Ground state of 3 logarithmic charges on the interval (0, 1) beside 2 fixed charges

3 classical unit charges move on the interval (0, 1), with the pair energy −ln|x − x′|. Each also has the energy U(x) = −ln|x| − (3/2) ln|x − 1|, from a charge 1 fixed at 0 and a charge 3/2 fixed at 1. Find the lowest energy E₀, and how close small clusters come to it from below.

Bounds are rounded outwards (lower ones down, upper ones up). Gaps come from the printed bounds.

With the order fixed, every term is convex, so the energy lies above its tangent plane and a stationary point is that sector's minimum. Following Stieltjes, let y = Π(x − x_i). The force on x_i from the other mobile charges is y″/(2y′), and must equal U′ = −1/x − (3/2)/(x − 1). So (x² − x)y″ + (5x − 2)y′ vanishes at all 3 zeros of y, and is a multiple of y. The leading power fixes the factor as 21.

The operator acts as x ↦ 5x − 2, x² ↦ 12x² − 6x, x³ ↦ 21x³ − 12x². Matching powers from the top, each coefficient is the one before times −4/3, −3/8, −2/21, so y is proportional to the shifted Jacobi polynomial 42x³ − 56x² + 21x − 2, with zeros at 0.146, 0.434, 0.754.

The energy needs only symmetric functions. The discriminant Π(x_i − x_j)² is 2⁻¹·3⁻⁴·5²·7⁻², while |y(0)| = 3⁻¹·7⁻¹ and |y(1)| = 2⁻¹·3⁻¹·5·7⁻¹. So
E₀ = 2 ln 2 + 4.5 ln 3 − 2.5 ln 5 + 3.5 ln 7,
which lies between 9.117140 and 9.117141.

Cluster bounds, for comparison. Averaging over all subsets of m charges, E is 6/(m(m − 1)) times the mean energy of a subset in the weaker field tU, with t = (m − 1)/2. The same equation gives a subset's minimum. The last column is the gap per pair, relative to the unit coupling.
m | t | polynomial | best positions | minimum | factor | lower bound | gap
2 | 1/2 | 63x² − 56x + 8 | 0.179, 0.71 | 2.74075 | 3 | 8.222 | 30%